Thermal correlation of the spin-½ Heisenberg model in a field on the dual bow-tie lattice with two types of bond at T = 8

The infinite dual bow-tie lattice has sites A, B and C in each cell (x,y). With a bare letter meaning cell 0, the bonds of type 1 are the translates of A–B, A–C(0,−1) and B–C; those of type 2 are the translates of A–B(1,0) and B–C(−1,0). Each site has Pauli matrices σ = (X, Y, Z), and H is the sum of −σᵢ·σⱼ over bonds of type 1, (1/2) σᵢ·σⱼ over bonds of type 2 and −Zᵢ over sites. Bound ⟨Z₁Z₂⟩, where spin 1 is on A and spin 2 is on B, in any equilibrium state at temperature T = 8 that has all of H's symmetries.

Bounds are rounded outwards (lower ones down, upper ones up), unless marked "about". Gaps come from the printed numbers.

In equilibrium no local operator a can lower the free energy, which gives the energy–entropy balance ⟨a†[H,a]⟩/T ≥ ⟨a†a⟩ ln(⟨a†a⟩/⟨aa†⟩). The right side is convex, and so at least its tangent (1 + t)⟨a†a⟩ − c⟨aa†⟩ whenever c ≥ eᵗ.

Number the nearby sites 3 = C(0,−1), 4 = B(1,0), 5 = C, 6 = A(−1,0), 7 = C(−1,0). Then [H, X₁] = 2iZ₁Y₂ − 2iY₁Z₂ + 2iZ₁Y₃ − 2iY₁Z₃ − iZ₁Y₄ + iY₁Z₄ − 2iY₁ and [H, Z₁] = 2iY₁X₂ − 2iX₁Y₂ + 2iY₁X₃ − 2iX₁Y₃ − iY₁X₄ + iX₁Y₄, and so on. Symmetry, with complex conjugation, reduces the averages needed below to m₁ = ⟨Z₁Z₂⟩, m₂ = ⟨Z₂⟩, m₃ = ⟨X₁X₂⟩, m₄ = ⟨Z₁⟩, m₅ = ⟨X₁X₄⟩, m₆ = ⟨Z₁Z₄⟩, m₇ = ⟨X₁X₃⟩, m₈ = ⟨Z₁Z₃⟩, m₉ = ⟨Z₂Z₃⟩, m₁₀ = ⟨Z₂Z₄⟩, m₁₁ = ⟨Z₁Z₅⟩, m₁₂ = ⟨Z₁Z₆⟩ and m₁₃ = ⟨Z₁Z₇⟩. Each inequality is scaled to whole numbers.

For an upper bound:
a = X₁ − iY₁Z₂ has ⟨a†a⟩ = 2 + 2m₁, ⟨aa†⟩ = 2 − 2m₁ and ⟨a†[H,a]⟩ = 4 + 4m₁ + 4m₂ + 4m₃ + 4m₄ − 6m₅ − 2m₆ + 4m₇ + 4m₈ + 4m₉ − 2m₁₀, and with t = 1, c = 11/4 gives 8 − 36m₁ + 2m₂ + 2m₃ + 2m₄ − 3m₅ − m₆ + 2m₇ + 2m₈ + 2m₉ − m₁₀ ≥ 0.
a = X₂ − X₁ + iY₁Z₂ − iZ₁Y₂ has ⟨a†a⟩ = 4 + 4m₁, ⟨aa†⟩ = 4 − 4m₁ − 8m₃ and ⟨a†[H,a]⟩ = 16 + 20m₁ + 8m₂ + 8m₃ + 8m₄ − 12m₅ − 6m₆ + 8m₇ + 4m₈ + 4m₉ − 2m₁₀ + 4m₁₁ − 2m₁₂ − 2m₁₃, and with t = 3/2, c = 9/2 gives 40 − 102m₁ + 4m₂ − 140m₃ + 4m₄ − 6m₅ − 3m₆ + 4m₇ + 2m₈ + 2m₉ − m₁₀ + 2m₁₁ − m₁₂ − m₁₃ ≥ 0.
The positive operator (1 + X₁X₄)(1 + Y₁Y₄) gives 1 + 2m₅ − m₆ ≥ 0.
The positive operator (1 − Z₄)(1 − Z₁) gives 1 − m₂ − m₄ + m₆ ≥ 0.
The positive operator (1 − X₁X₃)(1 − Y₁Y₃) gives 1 − 2m₇ − m₈ ≥ 0.
Added with weights 58, 1, 59, 120, 60, these make 743 − 2190m₁ − 24m₃ − 62m₅ + 58m₈ + 118m₉ − 59m₁₀ + 2m₁₁ − m₁₂ − m₁₃ ≥ 0. As no m exceeds 1 in size, m₁ ≤ 178/365, about 0.488.

Imposing this for every a on k connected sites, at 12 equally spaced t up to ±0.6875, with stationarity and positive density matrices on k + 1 sites, is a semidefinite program. Gaps are relative to the last interval's midpoint, 0.127.
k | shapes of k sites | unknown averages | m₁ ≥ | m₁ ≤ | gap | time
1 | 2 | 8 | −1.000 | 1.000 | 1575% | 0.1 s
2 | 3 | 46 | −0.011 | 0.271 | 222% | 0.6 s
3 | 7 | 338 | 0.061 | 0.192 | 103% | 23 s

At k = 3, the range is [−1.000, 1.000] without the balance inequalities, [0.039, 0.361] with only the negative t, [0.049, 0.193] with only the positive t, and [0.059, 0.196] with four t up to ±0.5625. Leaving out stationarity changes neither end by as much as 0.001. At other temperatures, with the t spaced to suit, it is [0.027, 0.036] at T = 32, [0.046, 0.079] at T = 16, [0.026, 0.435] at T = 4 and [−0.085, 0.684] at T = 2.